Bose–Hubbard model on the star lattice at fixed chemical potential: moment bootstrap

Each site of the infinite star lattice (the 3.12.12 tiling, whose triangles are joined by link bonds) holds any number of bosons, n = b†b. A site has 2 triangle bonds and 1 link bond.
H = −Σ_triangle (b_i†b_j + h.c.) − ½ Σ_link (b_i†b_j + h.c.) + 5 Σ n_i(n_i − 1) − 7 Σ n_i.
Bound e, the lowest energy per site over all particle numbers.

Bounds and proved ranges are rounded outwards (lower ends down, upper ends up). Gaps come from the rounded bounds.

For a first lower bound, dropping (b_i − b_j)†(b_i − b_j) ≥ 0 from every bond leaves 5n(n − 1) − (19/2)n on each site. For n = 0, 1, 2, … this convex function starts 0, −19/2, −9, 3/2, so e ≥ −19/2.

Trial states give the upper bounds −7.611 from a mean-field product with ⟨n⟩ = 1.28 and |⟨b⟩| = 0.88; −7.805 from a product of clusters of 3 sites.

The bootstrap works with the moments of a large periodic lattice's ground state, which stays a ground state when averaged over the space group, complex conjugation and the global phase. Let 1 be a neighbour of site 0 across a triangle bond and 2 be a neighbour across a link bond, and average over the choices. Then
e = −7⟨n⟩ + 5⟨b†²b²⟩ − 2⟨b₀†b₁⟩ − ½⟨b₀†b₂⟩.
Minimizing this under constraints that the ground state obeys gives a lower bound. For any operators O, the matrix ⟨O†O′⟩ is positive (positivity), and ⟨[H, O]⟩ = 0 (stationarity). As no O can lower the energy, the matrix G(O, O′) = ½⟨O†[H, O′] + O′†[H, O]⟩ is positive too (stability). For example,
G(b, b) = 7⟨n⟩ − 10⟨b†²b²⟩ + 2⟨b₀†b₁⟩ + ½⟨b₀†b₂⟩
G(b†, b†) = −7 + 13⟨n⟩ + 10⟨b†²b²⟩ − 2⟨b₀†b₁⟩ − ½⟨b₀†b₂⟩
G(n, n) = 2⟨b₀†b₁⟩ + ½⟨b₀†b₂⟩
G(b², b²) = 4⟨b†²b²⟩ − 20⟨b†³b³⟩ + 4⟨b₀†²b₀b₁⟩ + ⟨b₀†²b₀b₂⟩
G(b†b², b†b²) = −3⟨b†²b²⟩ − 23⟨b†³b³⟩ − 10⟨b†⁴b⁴⟩ + 4⟨b₀†²b₀b₁⟩ + ⟨b₀†²b₀b₂⟩ + 2⟨b₀†³b₀²b₁⟩ + ½⟨b₀†³b₀²b₂⟩
G(b†², b†²) = −8 + 104⟨n⟩ + 116⟨b†²b²⟩ + 20⟨b†³b³⟩ − 8⟨b₀†b₁⟩ − 2⟨b₀†b₂⟩ − 4⟨b₀†²b₀b₁⟩ − ⟨b₀†²b₀b₂⟩
G(b, b†b²) = −3⟨b†²b²⟩ − 10⟨b†³b³⟩ + 2⟨b₀†²b₀b₁⟩ + ½⟨b₀†²b₀b₂⟩

The first rung is positivity for the operators 1, b₀², b₀³, and b, b† and n on site 0 and its 3 neighbours. Later rungs add stationarity and stability, which grow with the moments in use, and these groups of operators with their adjoints (not counting any that the first rung has):
hops (6 operators): b_i†b_j, n_j on bonds at site 0
far (36 operators): b within four steps
two-step (14 operators): b_i†b_k for two-step paths that contain site 0, other than the hops
cubics (32 operators): b_i, n_i b_i, n_i b_j, b_i†b_j² on the hops' bonds
pairs (13 operators): b_i², b_i b_j there
quartics (19 operators): b_i†²b_i², b_i†²b_i b_j, n_i n_j there
integers: ⟨O†(n₀ − m)(n₀ − m − 1)O′⟩ is positive, for m = 0…3 and O of degree 2 or less
Each dual certificate is checked in interval arithmetic. Its residual is controlled by a priori bounds ⟨b†ᵏbᵏ⟩ ≤ 2.0, 1.9, 1.1, 0.56, … for k = 1, 2, …, which follow from G(bᵏ, bᵏ) ≥ 0.

Each row keeps the earlier constraints. Where there was a choice, the first column shows the gap that each candidate would leave, and the best was taken. Gaps to −7.805 are relative to the size of the best trial state's hopping energy, which is 2.09.
gap if added | added | moments | largest matrix | e ≥ | gap | seconds (other candidates excluded)
– | first rung | 9 | 5 | −10.513 | 130% | 0.02
– | stationarity and stability | 16 | 5 | −10.513 | 130% | 0.02
hops 28%, far 130%, two-step 52%, cubics 36%, pairs 130%, quartics 73%, integers 81% | hops | 60 | 11 | −8.383 | 28% | 0.03
far 28%, two-step 25%, cubics 22%, pairs 23%, quartics 13%, integers 28% | quartics | 141 | 30 | −8.073 | 13% | 0.05
far 13%, two-step 10%, cubics 12%, pairs 13%, integers 12% | two-step | 187 | 44 | −8.020 | 10% | 0.08
far 10%, cubics 10%, pairs 10%, integers 9.6% | integers | 201 | 44 | −8.005 | 9.6% | 0.1
far 9.5%, cubics 8.9%, pairs 9.5% | cubics | 329 | 44 | −7.990 | 8.9% | 0.3
far 7.7%, pairs 8.8% | far | 777 | 44 | −7.966 | 7.7% | 1
– | pairs | 777 | 44 | −7.966 | 7.7% | 1
The last rung has 129 stationarity equations. Its gap is 22% without stability, 17% without quartics, 10% without hops, 9.5% without cubics, 8.8% without integers, 8.8% without far, 8.7% without two-step, 8.0% without stationarity and still 7.7% without pairs.

Some optimal moments of the first and last rungs follow. They are uncertified, and quantities at an optimum use their unrounded values. Extremizing a moment on the last rung, with the energy held below the best trial state's, proves a range for it. A dash marks a first-rung moment that isn't in e.
moment | first rung | last rung | proved range
⟨n⟩ | 1.45 | 1.29 | 1.11 to 1.46
⟨b†²b²⟩ | 0.65 | 0.65 | 0.31 to 0.98
⟨b₀†b₁⟩ | 1.45 | 0.91 | 0.64 to 1.09
⟨b₀†b₂⟩ | 1.45 | 0.78 | 0.30 to 1.01
⟨n₀n₁⟩ | – | 1.57 | 1.17 to 1.98
⟨b†³b³⟩ | – | 0.05 | 0.01 to 0.12
At the last optimum, G(b, b†b²)² ≤ G(b, b) G(b†b², b†b²) reads 0.494² ≤ 4.71 × 1.11. The density is strictly between 1 and 2, which excludes a Mott insulator of integer filling. In all, −7.966 ≤ e ≤ −7.805. Fitted to the last rung's moments, the operator A ≈ b₀ + 2.08n₀b₀ − 0.74 Σ_triangle b_j − 0.42 Σ_link b_j + 0.17n₀ Σ_triangle b_j + 0.12n₀ Σ_link b_j − 0.68 Σ_triangle n_j b_j − 0.3 Σ_link n_j b_j has ⟨A†A⟩ = 0.0047 before rounding, against 1.3 for its first term alone, so its square is a nearly tight constraint.

With stationarity, stability, hops, quartics and two-step added, at other chemical potentials:
coefficient of Σ n | e ≥ | trial state's e | ⟨n⟩
−2 | −2.75 | −2.50 | 0.70 to 1.05
−9/2 | −5.15 | −4.98 | 0.88 to 1.20
−19/2 | −11.71 | −11.38 | 1.34 to 1.82
−12 | −16.09 | −15.71 | 1.59 to 2.06